Moment hierarchy for the transverse-field Ising antiferromagnet on the pendant-spin octahedral lattice, J = (1, 1), h = 0.6

Spins 1/2 with Pauli matrices X, Y, Z sit on the infinite octahedral lattice with one extra site hanging from every site. Its 3D cell has six sites (A1 to A3, B1 to B3), and A2(−1,0,0) is A2 shifted by (−1,0,0) cells. Each cell's 15 bonds form two symmetry classes:
class 1, J₁ = 1: A1–A2, A1–A2(−1,0,0), A1–A2(0,0,1), A1–A2(−1,0,1), A1–A3, A1–A3(−1,0,0), A1–A3(0,1,0), A1–A3(−1,1,0), A2–A3, A2–A3(0,1,0), A2–A3(0,0,−1), A2–A3(0,1,−1) (making a connected net)
class 2, J₂ = 1: A1–B1, A2–B2, A3–B3 (to the pendant sites, making dimers)
H = Σ J ZᵢZⱼ − h Σ Xᵢ counts each bond once, with h = 0.6. Bound the ground-state energy per site, e.

Bounds and proved ranges are rounded outwards (lower ends down, upper ends up). Gaps and percentages come from the printed numbers.

Let z₁, z₂ be the means of ⟨ZZ⟩ over each class and x(A), x(B) those of ⟨X⟩ over each letter's sites. Then e = 2z₁ + 0.5 z₂ − 0.3 x(A) − 0.3 x(B). Squares give a first bound. Products are symmetrized, so that anticommuting strings cancel, and a string outside H is bounded by ±1.
Call A1 site 0 and A2, A3, A2(−1,0,0), A2(0,0,1), A3(−1,0,0), A3(0,1,0), A2(−1,0,1), A3(−1,1,0), B1 sites 1 to 9, with T₁ = Z₀Z₁+Z₀Z₂+Z₀Z₃+Z₀Z₄+Z₀Z₅+Z₀Z₆+Z₀Z₇+Z₀Z₈, T₂ = Z₀Z₉ and T₃ = X₀. For V = −4.4 − 0.7 T₁ + T₃,
  0 ≤ V² = 19.36 + 6.16 T₁ − 8.8 T₃ + 0.49 T₁² − 1.4 T₁T₃ + T₃².
On average T₁ = 8z₁, T₃ = x(A), T₁² ≤ 48 + 16z₁, T₁T₃ = 0 and T₃² = 1, so 57.12 z₁ − 8.8 x(A) ≥ −43.88.
Call B1 site 0 and A1 site 1, with T₁ = Z₀Z₁ and T₂ = X₀. For V = 1.2 + T₁ − 0.6 T₂,
  0 ≤ V² = 1.44 + 2.4 T₁ − 1.44 T₂ + T₁² − 1.2 T₁T₂ + 0.36 T₂².
On average T₁ = z₂, T₂ = x(B), T₁² = 1, T₁T₂ = 0 and T₂² = 1, so 2.4 z₂ − 1.44 x(B) ≥ −2.8.
Multiplying by 0.03501 and 5/24 and adding gives e ≥ −2.11958 + R, with the remainder R = 0.00023 z₁ + 0.00809 x(A) (rounded away from zero). Since z₁ ≥ −1 and x(A) ≥ −1, R ≥ −0.00832. So e ≥ −2.1279.

Any state bounds e from above. These repeat a unit along the given cell vectors, perhaps with commuting or disjoint gates on top, so that interval arithmetic can evaluate them on the infinite lattice.
optimized unit | repeated by | e ≤
six unentangled spins | (1,0,0) (0,1,0) (0,0,1) | −1.3058
six spins with 15 commuting gates exp(−iθSᶻSᶻ), one a bond, in local axes | (1,0,0) (0,1,0) (0,0,1) | −1.3305
one 12-site cluster | (1,1,0) (1,0,1) (0,1,1) | −1.3294
one 16-site and two 1-site clusters joined by three 4-site gates | (1,1,−1) (1,0,1) (0,1,1) | −1.3304

The matrix ⟨P†Q⟩ over any list of operators is positive semidefinite in every state. A ground state averaged over symmetries keeps its energy, so entries can be equated under translations and 48 point operations, and many vanish or coincide by spin symmetries and time reversal. Optimizing over the remaining entries, or moments, is a semidefinite program, whose dual certificate is verified in interval arithmetic. Lists are centred on A1 and B1, with 1 included, and reach is the sum of an operator's sites' distances from the centre, in bonds. For example, with A1, A2, B1, A3 as sites 0 to 3, the matrix's real part includes
P \ Q | Z₀ | Z₁ | Z₂ | Z₃ | iY₀
Z₀ | 1 | z₁ | z₂ | z₁ | x(A)
Z₁ | z₁ | 1 | ⟨Z₁Z₂⟩ | z₁ | 0
Z₂ | z₂ | ⟨Z₁Z₂⟩ | 1 | ⟨Z₁Z₂⟩ | 0
Z₃ | z₁ | z₁ | ⟨Z₁Z₂⟩ | 1 | 0
iY₀ | x(A) | 0 | 0 | 0 | 1

rung | operators added (how many at each centre) | moments | e ≥ | relative gap to −1.3305 | uncertified z₁, z₂, x(A), x(B) | seconds
1 | X, Y, Z to reach 1 (30+6); H's own bond strings to reach 1 (9+1) | 30 | −1.6148 | 21% | −0.49, −0.85, 0.20, 0.52 | <0.1
2 | X, Y, Z to reach 2 (144+30); H's own bond strings to reach 4 (105+17) | 341 | −1.4022 | 5.4% | −0.33, −0.75, 0.55, 0.64 | 0.3
3 | other Pauli strings on bonds to reach 2 (136+8) | 763 | −1.3601 | 2.2% | −0.33, −0.77, 0.43, 0.63 | 1
4 | other Pauli strings on bonds to reach 3 (520+72) | 2162 | −1.3564 | 1.9% | −0.33, −0.77, 0.42, 0.62 | 11

Starting from rung 3's −1.3601, each group of operators is either dropped or extended by one shell, and the extensions' gains were used to choose rung 4:
operators | e ≥ if dropped | next reach (how many) | moments | e ≥ if extended
X, Y, Z | −1.3738 | 3 (438+144) | 1414 | −1.3586
H's own bond strings | −1.6022 | 5 (255+65) | 1199 | −1.3600
other Pauli strings on bonds | −1.4022 | 3 (520+72) | 2162 | −1.3564
Dropping H's own bond strings costs most, 0.2421 or 818% of that rung's gap. Of the extensions that were run, that of other Pauli strings on bonds gains most, 0.0037 or 13% of that rung's gap.

Rung 4 raises the −2.1279 worked out above to −1.3564, with a separate certificate that isn't printed. So −1.3564 ≤ e ≤ −1.3305, which is 0.0247 to 0.0506 below the unentangled state's −1.3058. Minimizing and maximizing a mean under rung 3 and e ≤ −1.3305 bounds it too.
symmetry-averaged mean | rung 4, uncertified | best trial state | proved range
z₁ | −0.329 | −0.328 | −0.334 to −0.302
z₂ | −0.770 | −0.776 | −0.911 to −0.559
x(A) | 0.418 | 0.354 | not run
x(B) | 0.624 | 0.603 | 0.390 to 0.825
ZZ on A1–A1(1,0,0) (2 steps) | 0.641 | not run | 0.387 to 0.897
ZZ on A1–A1(0,1,0) (2 steps) | 0.475 | not run | −0.238 to 0.891
ZZ on A1–B1(1,0,0) (3 steps) | −0.549 | not run | −0.839 to −0.194
ZZ on A1–B1(0,1,0) (3 steps) | −0.402 | not run | not run

At other values of h, rung 3 and a state with commuting gates, its repeating unit and angles chosen afresh for each row, give these bounds, beside the rung's uncertified means:
h | e ≥ | e ≤ | relative gap | z₁ | z₂ | x(A) | x(B) | ZZ on A1–A1(1,0,0)
0 | −1.1667 | −1.1666 | 0.0086% | −0.33 | −1.00 | 0.00 | 0.00 | 0.44
0.2 | −1.1940 | −1.1876 | 0.54% | −0.33 | −0.95 | 0.22 | 0.30 | 0.68
0.4 | −1.2639 | −1.2455 | 1.5% | −0.33 | −0.86 | 0.35 | 0.50 | 0.67
0.8 | −1.4735 | −1.4348 | 2.7% | −0.33 | −0.68 | 0.48 | 0.72 | 0.64
1 | −1.5989 | −1.5534 | 2.9% | −0.32 | −0.61 | 0.52 | 0.78 | 0.62
1.4 | −1.8765 | −1.8216 | 3.0% | −0.31 | −0.48 | 0.59 | 0.87 | 0.57